XY tree of six spins with a staggered mode

With Pauli matrices X, Y, Z, and no cut-off on the quanta, whose energy is the unit,
H = h + a†a + gV(a + a†), g = 0.4,
h = 0.5(X₁ + X₂ + X₃ + X₄ + X₅ + X₆) + 0.5(X₁X₂ + Y₁Y₂ + X₂X₃ + Y₂Y₃ + X₃X₄ + Y₃Y₄ + X₃X₆ + Y₃Y₆ + X₄X₅ + Y₄Y₅),
V = X₁ − X₂ + X₃ − X₄ + X₅ − X₆.
Enclose the lowest energy E.

Bounds are rounded outwards (lower ones down, upper ones up). Gaps come from the printed numbers.

h has the lowest level −3.635. With |A|² = A†A, dropping |a + gV|² leaves h − 0.16V² ≥ −8.459, where
V² = 6 − 2(X₁X₂ − X₁X₃ + X₁X₄ − X₁X₅ + X₁X₆ + X₂X₃ − X₂X₄ + X₂X₅ − X₂X₆ + X₃X₄ − X₃X₅ + X₃X₆ + X₄X₅ − X₄X₆ + X₅X₆).
The bound ignores the commutators
C = [h, V] = i(Y₁Z₂ − Z₁Y₂ − Y₂Z₃ + Z₂Y₃ + Y₃Z₄ − Z₃Y₄ + Y₃Z₆ − Z₃Y₆ − Y₄Z₅ + Z₄Y₅),
D = [V, C] = −4(Y₁Y₂ + Z₁Z₂ + Y₂Y₃ + Z₂Z₃ + Y₃Y₄ + Z₃Z₄ + Y₃Y₆ + Z₃Z₆ + Y₄Y₅ + Z₄Z₅),
C†C = 10 − 2(X₁X₂ − Y₁Y₃ − Z₁Z₃ + X₂X₃ − Y₂Y₄ − Z₂Z₄ − Y₂Y₆ − Z₂Z₆ + X₃X₄ − Y₃Y₅ − Z₃Z₅ + X₃X₆ + X₄X₅ − Y₄Y₆ − Z₄Z₆) + 2(Y₁Z₂Y₃Z₄ − Y₁Z₂Z₃Y₄ − Z₁Y₂Y₃Z₄ + Z₁Y₂Z₃Y₄ + Y₁Z₂Y₃Z₆ − Y₁Z₂Z₃Y₆ − Z₁Y₂Y₃Z₆ + Z₁Y₂Z₃Y₆ − Y₁Z₂Y₄Z₅ + Y₁Z₂Z₄Y₅ + Z₁Y₂Y₄Z₅ − Z₁Y₂Z₄Y₅ + Y₂Z₃Y₄Z₅ − Y₂Z₃Z₄Y₅ − Z₂Y₃Y₄Z₅ + Z₂Y₃Z₄Y₅ − Y₃Y₄Z₅Z₆ + Y₃Z₄Y₅Z₆ + Z₃Y₄Z₅Y₆ − Z₃Z₄Y₅Y₆).

Eigenstates have ⟨[H, Va]⟩ = ⟨(C − V)a − gV²⟩ = 0. Adding cg times this and its adjoint turns the square into |a + g(1 − c)V − gcC|², and leaves h − g²[(1 + c²)V² − c(1 − c)D + c²C†C]. Its lowest level, a lower bound on E for any c, is at least −8.443 at c = 0.02, −8.437 at 0.03, −8.433 at 0.05, −8.460 at 0.1 and −8.546 at 0.15 (near the best of eleven values tried, 40 ms in all). For c = 0.05 the operator is
h − 0.1604V² + 0.0076D − 0.0004C†C.

The adiabatic bound works with the coordinate q = (a + a†)/2 instead. The zero-point energy of an oscillator of frequency κ gives a†a ≥ (1 − κ²)q² − (1 − κ)/2, and what is left can be minimized at each q. The lowest level of h + 0.8qV is concave in q, so it lies above its chords, and its slope is at most 4.8 in size. At q = −2.8, −2.4, …, 2.8 it is at least −16.055, −14.151, −12.251, −10.359, −8.481, −6.628, −4.84, −3.635, −4.844, −6.629, −8.481, −10.36, −12.251, −14.151, −16.056. With κ = 0.05 the worst piece is −2.751 − 4.75q + 0.9975q² − 0.475, at q ≈ 2.381, so E ≥ −8.881. A finer and wider grid gives −8.881 at κ = 0.05, and a coherent state at q = 2.4 gives E ≤ −8.390.

Ritz gives −4.868 with 1 quantum, −5.894 with 2, −7.148 with 4, −8.150 with 8 and −8.39411 with 16. From below, E ≥ x if every 64×64 pivot Fₙ = h + n − x − (n + 1)g²VFₙ₊₁⁻¹V is positive, where a completed square shows Fₙ ≥ n/2 for large n. With that and Ritz at 44 quanta, E is in [−8.3947877, −8.3947876] (0.3 s). Relative to the shift from h's level (≈ 4.76) the gaps are 1.3% (square), 0.80% (commutator) and 10% (adiabatic).

uncertified means | h | V² | D | C†C
lowest level at c = 0 | −2.87 | 34.96 | 6.61 | 15.98
at c = 0.05 | −2.82 | 35.22 | 5.70 | 16.50
Ritz state, with ⟨a†a⟩ ≈ 5.6 | −2.74 | 35.51 | 4.30 | 19.97

As g varies, with the lower bounds on the left:
g | square | commutator (c) | adiabatic (κ) | E | coherent state
0.1 | −3.736 | −3.712 (0.2) | −3.837 (0.6) | [−3.686, −3.685] | −3.635
0.2 | −4.477 | −4.431 (0.15) | −4.741 (0.2) | [−4.330, −4.329] | −4.289
0.3 | −6.055 | −6.020 (0.1) | −6.426 (0.1) | [−5.954, −5.953] | −5.942
0.4 | −8.459 | −8.433 (0.05) | −8.881 (0.05) | [−8.395, −8.394] | −8.390
0.6 | −15.558 | −15.545 (0.02) | −16.026 (0) | [−15.527, −15.526] | −15.516
0.8 | −25.598 | −25.590 (0.01) | −26.079 (0) | [−25.579, −25.578] | −25.576